Exact dimer ground states of a spin-(1, 1, ½, ½) chain with two dimers per cell

Each cell n ∈ ℤ has spins aₙ, bₙ, cₙ and dₙ of lengths 1, 1, ½ and ½ (ħ = 1), in that order. With Tₙ = aₙ + bₙ and Uₙ = cₙ + dₙ,

H = D + λV, D = Σₙ [0.5 Tₙ² + Uₙ²], V = Σₙ [bₙ·Tₙ₊₁ − dₙ·Tₙ₊₁ + 2 aₙ₊₁·Uₙ + bₙ₊₁·Uₙ].

Singlets on these dimers have energy 0. Bracket the range −λ₋ ≤ λ ≤ λ₊ in which no state is lower.

Bounds are rounded outwards (lower ones down, upper ones up), but values after ≈ are rounded to the nearest. Percentages come from the printed bounds.

If C is a spin, or a sum of spins, outside a dimer of total spin T, and has length at most ℓ, then −r T²/2 ≤ C·T ≤ ℓ T²/2, with r = 1 for ℓ = ½ and ℓ + 1 otherwise, the triplet being the worst case. H ≥ 0 as long as each dimer's term in D pays for its terms in λV.

For λ > 0, the terms of V, grouped by dimer, obey bₙ₋₁·Tₙ − dₙ₋₁·Tₙ ≥ −(2 + 1/2) Tₙ²/2 and (aₙ₊₁ + bₙ₊₁)·Uₙ + aₙ₊₁·Uₙ ≥ −(3 + 2) Uₙ²/2, so λ₊ ≥ 2/5. H is also the sum of the translates of

0.125 T₁² + 0.375 T₂² + U₁² + λ[b₁·T₂ − d₁·T₂ + 2 a₂·U₁ + b₂·U₁],

which on a₁…b₂ first turns negative at |λ| = 0.7067 for total spin 0, 0.5077 for 1, 0.7059 for 2 and 1.1885 for 3 (and no sooner for any other), so λ₊ ≥ 0.507.

Any state with ⟨λV⟩ < 0 wins once |λ| > ⟨D⟩/|⟨V⟩|. Trial states that gained little or nothing are left out. As a product state that repeats every two cells, couple b₁ + c₁ (spin 3/2) with a₂ to total spin ½, pointing down, so that ⟨b₁·a₂⟩ = −5/3, ⟨c₁·a₂⟩ = −5/6, ⟨bᶻ₁⟩ = −5/9, ⟨cᶻ₁⟩ = −5/18 and ⟨aᶻ₂⟩ = 1/3; likewise b₂ + c₂ with a₃, pointing up; point d₁ up and d₂ down. Per cell this has ⟨D⟩ = 92/27 and ⟨V⟩ = −98/27, so λ₊ ≤ 46/49 ≈ 0.9388. The best state of a finite run, with singlets elsewhere, gives λ₊ ≤ 0.8059 on a₁…b₂ (total spin 1) and 0.7764 on c₁…b₃ (1). Matrix-product states of bond dimension χ give λ₊ ≤ 1.6955/2.2475 ≤ 0.7544 (χ = 4), 1.1282/1.7207 ≤ 0.6557 (χ = 8) and 0.8383/1.3403 ≤ 0.6255 (χ = 16). The shares printed above for a₁…b₂ are rounded, so its optimized bound below is higher. Sharing each term among its copies in a cluster, equally or optimally, gives these lower bounds on λ₊:

best cluster tried of each length | equal shares | optimized | short of 0.6255 by | time
b₁…b₂ | 0.470 | 0.470 | 25% | 0.03 s
a₁…b₂ | 0.457 | 0.509 | 19% | 0.05 s
d₁…b₃ | 0.463 | 0.509 | 19% | 0.08 s
c₁…b₃ | 0.472 | 0.516 | 18% | 0.2 s
b₁…b₃ | 0.470 | 0.586 | 6.3% | 1 s
b₁…c₃ | 0.470 | 0.586 | 6.3% | 8 s

So 0.586 ≤ λ₊ ≤ 0.6255. The lower bound comes from the row b₁…b₃, and the upper from the state with χ = 16, by separate certificates that are not printed.

For λ < 0, the terms of −V, grouped by dimer, obey dₙ₋₁·Tₙ − bₙ₋₁·Tₙ ≥ −(1 + 1) Tₙ²/2 and −(aₙ₊₁ + bₙ₊₁)·Uₙ − aₙ₊₁·Uₙ ≥ −(2 + 1) Uₙ²/2, so λ₋ ≥ 1/2. H is also the sum of the translates of

0.5 T₂² + U₁² + λ[b₁·T₂ − d₁·T₂ + 2 a₂·U₁ + b₂·U₁],

which on b₁…b₂ first turns negative at |λ| = 2.4363 for total spin 1, 0.8606 for 2, 1.1321 for 3 and 1.2500 for 4 (and no sooner for any other), so λ₋ ≥ 0.86.

As a product state that repeats every cell, point a₁, b₁, c₁, d₁ up. Per cell this has ⟨D⟩ = 5 and ⟨V⟩ = 4, so λ₋ ≤ 5/4. Finite runs give λ₋ ≤ 1.1308 on a₁…b₂ (total spin 1) and 1.0929 on c₁…b₃ (1). Matrix-product states give λ₋ ≤ 1.4417/1.4515 ≤ 0.9933 (χ = 8), 0.79526/0.85318 ≤ 0.9322 (χ = 16) and 0.76658/0.82487 ≤ 0.9294 (χ = 32). Clusters give these lower bounds on λ₋:

best cluster tried of each length | equal shares | optimized | short of 0.9294 by | time
b₁…b₂ | 0.860 | 0.860 | 7.5% | 0.03 s
b₁…c₂ | 0.860 | 0.860 | 7.5% | 0.03 s
b₁…d₂ | 0.7659 | 0.860 | 7.5% | 0.05 s
c₁…b₃ | 0.6429 | 0.862 | 7.3% | 0.1 s
b₁…b₃ | 0.860 | 0.880 | 5.3% | 1 s
b₁…c₃ | 0.860 | 0.880 | 5.3% | 6 s

So 0.88 ≤ λ₋ ≤ 0.9294. The lower bound comes from the row b₁…b₃, and the upper from the state with χ = 32, by separate certificates that are not printed.